A sum of squares for the transverse-field Ising model on a star with four arms

Each site has a spin ½ with Pauli matrices X, Y, Z, and a string is a product of these. Enclose the lowest eigenvalue E₀ of
  (a) H = −3Z₁Z₂ − 3Z₁Z₃ − 3Z₁Z₄ − 3Z₁Z₅ − 2X₁ − 2X₂ − 2X₃ − 2X₄ − 2X₅
  (b) H = 4Z₁Z₂ + 4Z₁Z₃ + 4Z₁Z₄ + 4Z₁Z₅ − 2X₁ − 5X₂ − 5X₃ − 5X₄ − 5X₅

Bounds are rounded outwards (lower ones down, upper ones up). Unless stated otherwise, percentages come from the rounded numbers as printed.

(a) Giving each term its own lowest eigenvalue, E₀ ≥ −22. The aim is to write the energy as a constant plus squares A†A, whose means cannot be negative. H is unchanged by the site permutations (2 3 4 5) and (2 3). Average the ground state over the group that these generate, and write ≃ between operators that then have equal means. Then H ≃ −12Z₁Z₂ − 2X₁ − 8X₂. In A†A, two strings with real coefficients leave a cross term only if they commute, and a relative factor i reverses that. Take
  A₁ = 3 − 6X₁ − 4iY₁Z₂ − 5iZ₁Y₅
    A₁†A₁ = 86 − 36X₁ − 48Z₁Z₂ + 60Y₁Y₅ ≃ 86 − 36X₁ − 48Z₁Z₂ + 60Y₁Y₂
  A₂ = 7Z₁ − 8Z₄ − iY₁ + 5iY₄
    A₂†A₂ = 139 − 112Z₁Z₄ − 14X₁ − 80X₄ − 10Y₁Y₄ ≃ 139 − 112Z₁Z₂ − 14X₁ − 80X₂ − 10Y₁Y₂
Let W = A₁†A₁ + 6A₂†A₂, and compare it with the energy term by term:
operator | coefficient in W | in 60H
Z₁Z₂ | −48 + 6·(−112) = −720 | −720
X₁ | −36 + 6·(−14) = −120 | −120
X₂ | 6·(−80) = −480 | −480
Y₁Y₂ | 60 + 6·(−10) = 0 | 0
1 | 86 + 6·139 = 920 | 0
So 60H ≃ W − 920. As ⟨W⟩ ≥ 0, E₀ ≥ −46/3 ≥ −15.3334.

For an upper bound, take these blocks side by side (unnormalized, with Z = 1 on ↑):
  7|↑⟩ + |↓⟩ on site 1, with ⟨X₁⟩ = 7/25, ⟨Z₁⟩ = 24/25
  3|↑⟩ + |↓⟩ on site 2, with ⟨X₂⟩ = 3/5, ⟨Z₂⟩ = 4/5
  3|↑⟩ + |↓⟩ on site 3, with ⟨X₃⟩ = 3/5, ⟨Z₃⟩ = 4/5
  3|↑⟩ + |↓⟩ on site 4, with ⟨X₄⟩ = 3/5, ⟨Z₄⟩ = 4/5
  3|↑⟩ + |↓⟩ on site 5, with ⟨X₅⟩ = 3/5, ⟨Z₅⟩ = 4/5
A term's mean is the product of its parts' means in the blocks. This gives ⟨H⟩ = −3·(24/25)·(4/5) − 3·(24/25)·(4/5) − 3·(24/25)·(4/5) − 3·(24/25)·(4/5) − 2·(7/25) − 2·(3/5) − 2·(3/5) − 2·(3/5) − 2·(3/5) = −14.576.

Hence −15.3334 ≤ E₀ ≤ −14.576, a gap of 5.2% of the trial energy's depth below the spectrum's mean (at 0). Numerically (uncertified) E₀ ≈ −14.8369, so the lower bound has 66% of the slack. Of the unrounded lower bound's slack in the ground state, in shares rounded to add up, the squares in turn hold 91%, 9%.

(b) Term by term, E₀ ≥ −38. Average as before. Then H ≃ 16Z₁Z₂ − 2X₁ − 20X₂. Take
  A₁ = 2 − 2X₁ + iY₁Z₅
    A₁†A₁ = 9 − 8X₁ + 4Z₁Z₅ ≃ 9 − 8X₁ + 4Z₁Z₂
  A₂ = 3Z₁ + 5Z₄ − 4iY₄
    A₂†A₂ = 50 + 30Z₁Z₄ − 40X₄ ≃ 50 + 30Z₁Z₂ − 40X₂
Let W = A₁†A₁ + 2A₂†A₂:
operator | in W | in 4H
Z₁Z₂ | 4 + 2·30 = 64 | 64
X₁ | −8 | −8
X₂ | 2·(−40) = −80 | −80
1 | 9 + 2·50 = 109 | 0
So 4H ≃ W − 109. Thus E₀ ≥ −109/4 = −27.25.

For an upper bound, start from the state with X₁ = X₂ = X₃ = X₄ = X₅ = 1. With c = cos θ and s = sin θ, U = exp(iθG/2) has U†PU = cP + i·sPG if P anticommutes with G. Apply U in turn for
  G = Y₁Z₂, c₁ = 15/17, s₁ = −8/17
  G = Z₁Y₅, c₂ = 15/17, s₂ = −8/17
  G = Z₁Y₃, c₃ = 15/17, s₃ = −8/17
  G = Z₁Y₄, c₄ = 15/17, s₄ = −8/17
Only products of the fixed strings have nonzero means in the starting state, so ⟨Z₁Z₂⟩ = s₁ = −8/17, ⟨Z₁Z₃⟩ = s₃ = −8/17, ⟨Z₁Z₄⟩ = s₄ = −8/17, ⟨Z₁Z₅⟩ = s₂ = −8/17, ⟨X₁⟩ = c₁c₂c₃c₄ = 50625/83521, ⟨X₂⟩ = c₁ = 15/17, ⟨X₃⟩ = c₃ = 15/17, ⟨X₄⟩ = c₄ = 15/17, ⟨X₅⟩ = c₂ = 15/17. This gives ⟨H⟩ = 4·(−8/17) + 4·(−8/17) + 4·(−8/17) + 4·(−8/17) − 2·(50625/83521) − 5·(15/17) − 5·(15/17) − 5·(15/17) − 5·(15/17) ≤ −26.3887.

Hence −27.25 ≤ E₀ ≤ −26.3887, a gap of 3.3% of the trial energy's depth below the spectrum's mean (at 0). Numerically E₀ ≈ −26.5238, so the lower bound has 84% of the slack. The squares hold 88%, 12%.